Hydrogen in a lens-shaped cavity and an electric field

Hard paraboloids keep an electron to r + z < 4 and r − z < 8, with H = −½∇² − 1/r + 0.05z, in atomic units. Enclose E, the lowest level with L_z = 0, in the 3D continuum.

Bounds are rounded outwards (lower ones down, upper ones up), as are the least and greatest ratios before they are added. Gaps come from the printed numbers.

The cavity runs from z = −4 to 2, so the free atom gives E ≥ −0.5 − 0.2.

With ξ = r + z, η = r − z and ψ = f(ξ)g(η), r(H − ε)ψ/ψ = α(ξ) + β(η) − 1, where
  αf = −ξf″ − f′ + (0.0125ξ² − ½εξ)f,
  βg = −ηg″ − g′ + (−0.0125η² − ½εη)g.
For positive f and g that vanish at the wall, min α + min β ≥ 1 proves E ≥ ε, and max α + max β ≤ 1 proves E ≤ ε, since (H − ε)ψ/ψ then has one sign (Barta). Put ξ = 4t in f and η = 8t in g, with derivatives in t from now on. When a quotient's numerator and denominator are expanded in t^j(1 − t)^(n − j), it is a weighted mean of the ratios of their coefficients.

At ε = −0.6:
  αf = −0.25t f″ − 0.25f′ + (1.2t + 0.2t²)f, and a finite α needs f″(1) = −f′(1),
  f = (1 − t)(5 − 6t + 4t² − t³) = 5 − 11t + 10t² − 5t³ + t⁴,
  α = (2.75 − 1.25t − 2.2t² + 3.6t³ − 0.4t⁴ − 0.2t⁵)/(5 − 6t + 4t² − t³),
  with ratios 2.75/5 ≈ 0.550, 12.5/19 ≈ 0.658, 20.3/30 ≈ 0.677, 17/25 ≈ 0.680, 8.95/11 ≈ 0.814, 2.3/2 ≈ 1.150.
  βg = −0.125t g″ − 0.125g′ + (2.4t − 0.8t²)g, and a finite β needs g″(1) = −g′(1),
  g = (1 − t)(13 − 35t + 49t² − 40t³ + 19t⁴ − 4t⁵) = 13 − 48t + 84t² − 89t³ + 59t⁴ − 23t⁵ + 4t⁶,
  β = (6 − 4.8t − 30.275t² + 91.725t³ − 117.2t⁴ + 77.6t⁵ − 24.8t⁶ + 3.2t⁷)/(13 − 35t + 49t² − 40t³ + 19t⁴ − 4t⁵),
  with ratios 6/13 ≈ 0.462, 37.2/56 ≈ 0.664, 66.925/112 ≈ 0.598, 78.35/135 ≈ 0.580, 60.95/104 ≈ 0.586, 27.6/51 ≈ 0.541, 7.525/15 ≈ 0.502, 1.45/2 ≈ 0.725.
Since 0.55 + 0.46 > 1, E ≥ −0.6.

At ε = −0.3:
  αf = −0.25t f″ − 0.25f′ + (0.6t + 0.2t²)f,
  f = (1 − t)(5 − 5t + 2t²) = 5 − 10t + 7t² − 2t³,
  α = (2.5 − 1.5t − 2t² + 0.2t³ + 0.4t⁴)/(5 − 5t + 2t²),
  with ratios 2.5/5 ≈ 0.5000, 8.5/15 ≈ 0.5667, 8.5/17 ≈ 0.5000, 1.7/9 ≈ 0.1889, −0.4/2 ≈ −0.2000.
  βg = −0.125t g″ − 0.125g′ + (1.2t − 0.8t²)g,
  g = (1 − t)(6 − 10t + 10t² − 5t³ + t⁴) = 6 − 16t + 20t² − 15t³ + 6t⁴ − t⁵,
  β = (2 − 0.8t − 7.925t² + 16.875t³ − 14t⁴ + 5.2t⁵ − 0.8t⁶)/(6 − 10t + 10t² − 5t³ + t⁴),
  with ratios 2/6 ≈ 0.3333, 11.2/26 ≈ 0.4308, 18.075/50 ≈ 0.3615, 17.175/55 ≈ 0.3123, 11.075/36 ≈ 0.3076, 4.125/13 ≈ 0.3173, 0.55/2 ≈ 0.2750.
Since 0.567 + 0.431 < 1, E ≤ −0.3.

Polynomials fitted to flatten α and β do better, and are checked exactly. Numerical solutions guide the fits and each ε. The ranges are taken at ε ≈ E, and gaps are relative to the free level's binding 1/2. Degrees 2 and 3 gave no enclosure.
degree | range of α | range of β | lower | upper | relative gap | seconds
4 | 0.043 | 0.20 | −0.79 | −0.32 | 0.94 | 0.2
6 | 3.3e-4 | 0.015 | −0.458 | −0.438 | 0.040 | 0.1
8 | 4.9e-7 | 4.9e-4 | −0.44513 | −0.44458 | 0.0011 | 0.1
11 | 2.2e-10 | 1.3e-6 | −0.4448147 | −0.4448132 | 3.0e-6 | 0.2
15 | 1.2e-15 | 1.6e-10 | −0.44481388621 | −0.44481388602 | 3.8e-10 | 0.2
α and β approach the separation constants 0.5528 and 0.4472 (uncertified).

Varying the limit on r + z:
limit on r + z | lower | upper
2.8 | −0.33051 | −0.33050
3.6 | −0.41975 | −0.41974
4 | −0.44482 | −0.44481
5.6 | −0.48798 | −0.48797